The Hartree–Fock weight in allyl chloride, from energy moments

Allyl chloride, C₃H₅Cl, has the SMILES C=CCCl, whose order numbers its heavy atoms. The conformer taken has these (x, y, z) in Å: C1 (−0.24, −0.44, −1.34), C2 (0.46, −0.23, −0.22), C3 (−0.05, 0.54, 0.95), Cl4 (−0.07, −0.50, 2.42), H on C1 (0.18, −0.98, −2.18), H on C1 (−1.26, −0.07, −1.45), H on C2 (1.48, −0.61, −0.13), H on C3 (0.58, 1.40, 1.18), H on C3 (−1.07, 0.89, 0.78). Ĥ is the Coulomb Hamiltonian of 22 electrons (18 more are frozen) in 13 orbitals: 10a² 11a² 12a² 13a² 14a² 15a² 16a² 17a² 18a² 19a² 20a² of Hartree–Fock (RHF) in cc-pVDZ, and the lowest 2 of the 9 virtual combinations closest to the STO-3G space. Its rounded integrals define a finite-basis problem, not the continuum one. Energies are in mEh, with totals counted from E(RHF) = −576.003 Eh. The Fock levels are 10a −1052, 11a −914 (27% on C3), 12a −779 (39% on H), 13a −665 (34% on H), 14a −620 (26% on C1), 15a −591, 16a −541 (44% on Cl4), 17a −521 (41% on H), 18a −436 (84% on Cl4), 19a −431 (88% on Cl4), 20a −377 (47% on C1), 21a 246 (40% on C1) and 22a 368 (44% on C3). Percentages are uncertified weights of orbitals on atoms (all H together) and, below, of vectors in excitations i → a of the RHF determinant (only the largest are listed).

ψ is the lowest of 2366 ¹A states (in C₁), with energy E₀. Bound w = |⟨Φ|ψ⟩|², for the RHF determinant Φ, from its Lanczos coefficients a_k (diagonal) and b_k, which encode its energy moments, and a sharp floor under the second level. Bounds are rounded outwards. Widths are taken from the printed bounds; other table entries, intermediate steps and diagnostics use unrounded values.

As exceptions, (V/D)², the share of the variance and the share of the slack come from the printed numbers.

The second ¹A level (35% 19a → 21a), rounded down, is β = 339. A verified Cholesky factorization of Ĥ − β plus a rank-one term proves that only ψ lies below it (this step needs the whole matrix, and is not timed below). So w is Φ's whole weight below 339. These are the heaviest excitations in ψ, each with the norm V and mean energy D of its part of ĤΦ, and the first-order weight (V/D)² (all uncertified):
excitation | coupling V | energy D | (V/D)² | weight in ψ
20a² → 21a² | 96 | 706 | 0.018 | 0.019
20a² → 21a 22a | 67 | 1001 | 0.0045 | 0.0076
16a² → 22a² | 56 | 1263 | 0.0020 | 0.0020
16a² → 21a 22a | 46 | 1273 | 0.0013 | 0.0017
16a 20a → 21a 22a | 36 | 995 | 0.0013 | 0.0016

Their V² make up 52% of the variance, b₁² = 198.08². With a₁ = 0, Cantelli's inequality gives w ≥ 339²/(339² + 198.08²) ≈ 0.745. Next, a₂ = 1128.81, so the Ritz values are 564.405 ∓ √(564.405² + 198.08²) = −33.75 and 1162.56. As E₀ is below the first, averaging (Ĥ − 1162.56)² in Φ gives w ≤ (198.08² + 1162.56²)/1196.31² ≈ 0.972 (Gauss). For the other side, the pivots of the Lanczos matrix minus β start from d₁ = −339, with d₂ = 1128.81 − 339 + 198.08²/339 = 905.5. Closing the chain with a* = β + b₂²/d₂ = 339 + 525.04²/905.5 = 643.4 makes β an eigenvalue, with the levels −50.2, 339 and 1483.4 (Gauss–Radau) and the lowest eigenvector (1, −0.2534, 0.1918). No spectrum with these moments has less weight below β (Chebyshev–Markov–Stieltjes), so w ≥ 1/(1 + 0.2534² + 0.1918²) ≈ 0.908.

Repeating this for 7 steps (36 ms to find a_k and b_k), the lowest levels also enclose E₀ (Lehmann, Ritz). The last column uses the uncertified w = 0.95547:
k | a_k | b_k | d_k | a* | E₀ ≥ | E₀ ≤ | w ≥ | w ≤ | width/(1 − w)
1 | 0 | 198 | −339 | 223 | −115.8 | 0 | 0.745 | 1 | 5.7
2 | 1129 | 525 | 906 | 643 | −50.3 | −33.7 | 0.908 | 0.972 | 1.4
3 | 1652 | 650 | 1008 | 758 | −42.0 | −39.0 | 0.943 | 0.960 | 0.38
4 | 2325 | 956 | 1567 | 922 | −40.39 | −39.77 | 0.9524 | 0.9565 | 0.092
5 | 2450 | 895 | 1528 | 863 | −40.06 | −39.93 | 0.95475 | 0.95568 | 0.021
6 | 2597 | 847 | 1734 | 753 | −39.979 | −39.960 | 0.95535 | 0.95552 | 0.0038
7 | 2283 | 1098 | 1530 | 1127 | −39.9694 | −39.9647 | 0.955441 | 0.955488 | 0.0011

At k = 3, 73% of the slack is in the lower bound, whose spectrum puts 0.030 at 339. The true second level has 1.9×10⁻⁶, and the heaviest excited levels have 0.0017 at 633 (22% 15a → 22a), 0.0099 at 653 (28% 20a² → 21a²) and 0.011 at 691 (21% 20a² → 21a²), uncertified. Lowering β to 150 or 36 would leave w ≥ 0.910 or 0.749. Knowing E₀ = −39.97 would give Eckart's w ≥ 339/378.97 ≈ 0.894, and Gordon's w ≤ 1/(1 + (39.97/198.08)²) ≈ 0.961, and then [0.9463, 0.9562] at k = 2, [0.9540, 0.9557] at k = 3 and [0.95516, 0.95550] at k = 4.

Varying C2–C3 (moving its two sides rigidly), with new orbitals each time:
C2–C3 | b₁ | a₂ | b₂ | β | w ≥ (Cantelli) | w at k = 2 | w later | heaviest excitation
1.30 Å | 197 | 1159 | 546 | 325 | 0.730 | [0.904, 0.974] | [0.9551, 0.9566] at k = 5 | 1.9% 20a² → 21a²
1.49 Å | 198 | 1129 | 525 | 339 | 0.745 | [0.908, 0.972] | [0.9524, 0.9565] at k = 4 | 1.9% 20a² → 21a²
1.70 Å | 197 | 1120 | 512 | 343 | 0.751 | [0.911, 0.972] | [0.9532, 0.9566] at k = 4 | 2.0% 20a² → 21a²
2.00 Å | 222 | 1037 | 490 | 266 | 0.589 | [0.853, 0.960] | [0.9384, 0.9401] at k = 5 | 2.0% 20a² → 22a²
2.40 Å | 240 | 864 | 513 | 138 | 0.248 | [0.636, 0.938] | [0.8824, 0.8861] at k = 6 | 4.8% 20a² → 21a²